One electron on the bare nuclei of C₄H₂ (SMILES C#CC#C)

The 6 nuclei of C₄H₂ are fixed by this idealized Z-matrix, in bohr and degrees:
C1
C2 C1 2.25
C3 C2 2.9 C1 180
C4 C3 2.25 C2 180
H5 C1 2 C2 180
H6 C4 2 C3 180
One nonrelativistic electron in ℝ³ has H = −½Δ − Σ Zᵢ/rᵢ in atomic units. We enclose the deepest levels of this ion, C₄H₂²⁵⁺.

Bounds are rounded outwards (lower ones down, upper ones up). Percentages come from the printed numbers.

Near a nucleus Z, the other 5 attract by Φ + U₁ + U₂ + …, where the multipole Uₗ has the angular mean square (Mₗrˡ)²/(2l+1), so M₁ is the field. Its 1s level should be near e = −Z²/2 − Φ. Distances are shown rounded, but all sums use them unrounded.
C1 and C4: Φ = 6/2.25 + 6/5.15 + 6/7.4 + 1/2 + 1/9.4 ≈ 5.249, so e ≈ −23.249. The fields at C1, 1.2 from C2, 0.25 from H5, 0.23 from C3, 0.11 from C4 and 1 more, combine to M₁ = 1.28; M₂ = 0.712 and M₃ = 0.182.
C2 and C3: Φ = 6/2.25 + 6/2.9 + 6/5.15 + 1/4.25 + 1/7.15 ≈ 6.276, so e ≈ −24.276. The fields at C2, 1.2 from C1, 0.71 from C3, 0.23 from C4, 0.055 from H5 and 1 more, combine to M₁ = 0.281; M₂ = 0.832 and M₃ = 0.143.

Cutting space into disjoint balls and their exterior, with Neumann conditions, lowers every level. For a nucleus alone in a ball of radius d, the slopes of hydrogen's regular s and p solutions at Zd give floors, in units of Z²: C (d = 0.9) has its first two levels above −0.504×36 and −0.183×36; H (d = 0.6) has no level under −2.557. In C2's ball the others attract by at most Σ Z/(distance − 0.9) ≈ 6/1.35 + 6/2 + 6/4.25 + 1/3.35 + 1/6.25, which rounds up to 9.4. The exterior's potential is harmonic, so it is lowest on some ball's surface. For each ball, here are that attraction, the floors under its first two levels, and the floor under the potential on its surface.
ball | others | first | second | surface
C1, C4 | 7.9 | −26.1 | −14.5 | −14.6
C2, C3 | 9.4 | −27.6 | −16.0 | −16.1
H5 (the worst H) | 7.7 | −10.3 | – | −9.4
So at most 4 levels lie under ρ = −16.1, set by C2's surface, and the ground energy is at least −27.6, against −338 for the united atom.

With that count, Temple's lower bound lies about σ²/(−16.1 − e) under the energy of a trial function with variance σ². A plain 1s has σ² ≈ M₁²/Z² + 9M₂²/2Z⁴ + 45M₃²/Z⁶. The factor 1 + Σ Uₗ(1/(lZ²) + r/((l+1)Z)), over l ≤ L, cancels those multipoles and gains about 9M₁²/4Z⁴ + 15M₂²/2Z⁶ + 525M₃²/8Z⁸.
C1 and C4: σ² ≈ 1.28²/36 + 0.712²/288 + 0.182²/1037 ≈ 0.047, and with every remainder bounded it is at most 0.048, costing 0.048/7.15 = 0.0067. Polarizing gains 0.0028 + 8.1×10⁻⁵ + 1.3×10⁻⁶, and leaves σ² ≤ 0.0025, 0.00021, 0.00014 for L = 1, 2, 3.
C2 and C3: σ² ≈ 0.281²/36 + 0.832²/288 + 0.143²/1037 ≈ 0.0046, and with every remainder bounded it is at most 0.0048, costing 0.0048/8.18 = 0.00059. Polarizing gains 0.00014 + 0.00011 + 8.0×10⁻⁷, and leaves σ² ≤ 0.0026, 5.7×10⁻⁵, 2.7×10⁻⁵ for L = 1, 2, 3.

Lehmann's method treats the 4 functions together: if (H−λ)(H−ρ) is negative on the span of m of them, m levels lie between λ and ρ. Terms between sites are bounded by Cauchy–Schwarz. This and Ritz's upper bounds take 0.4 s of interval arithmetic. The table has each level's enclosure without polarization, its widths before rounding as L grows, and the best enclosure.
level | near | L=0 | widths at L=1, 2, 3 | best | width/Φ
1 | C2/C3 | [−24.27678, −24.27583] | 0.0007, 0.0005, 0.0005 | [−24.2766, −24.2760] | 0.01%
2 | C2/C3 | [−24.27643, −24.27549] | 0.0007, 0.0005, 0.0005 | [−24.2761, −24.2756] | 0.008%
3 | C1/C4 | [−23.2557, −23.2488] | 0.0004, 4×10⁻⁵, 3×10⁻⁵ | [−23.25191, −23.25187] | 0.0008%
4 | C1/C4 | [−23.2557, −23.2488] | 0.0004, 4×10⁻⁵, 3×10⁻⁵ | [−23.25191, −23.25187] | 0.0008%

C2 and C3, 2.9 apart, have an element of H − e of at most 0.0006 between their functions, which limits the widths more than σ² does. Levels 1 and 2 aren't resolved, and differ by at most 0.0010. The C levels spread over at least 1.02, from C2/C3 up to C1/C4. The balls' −27.6 was 14% too low.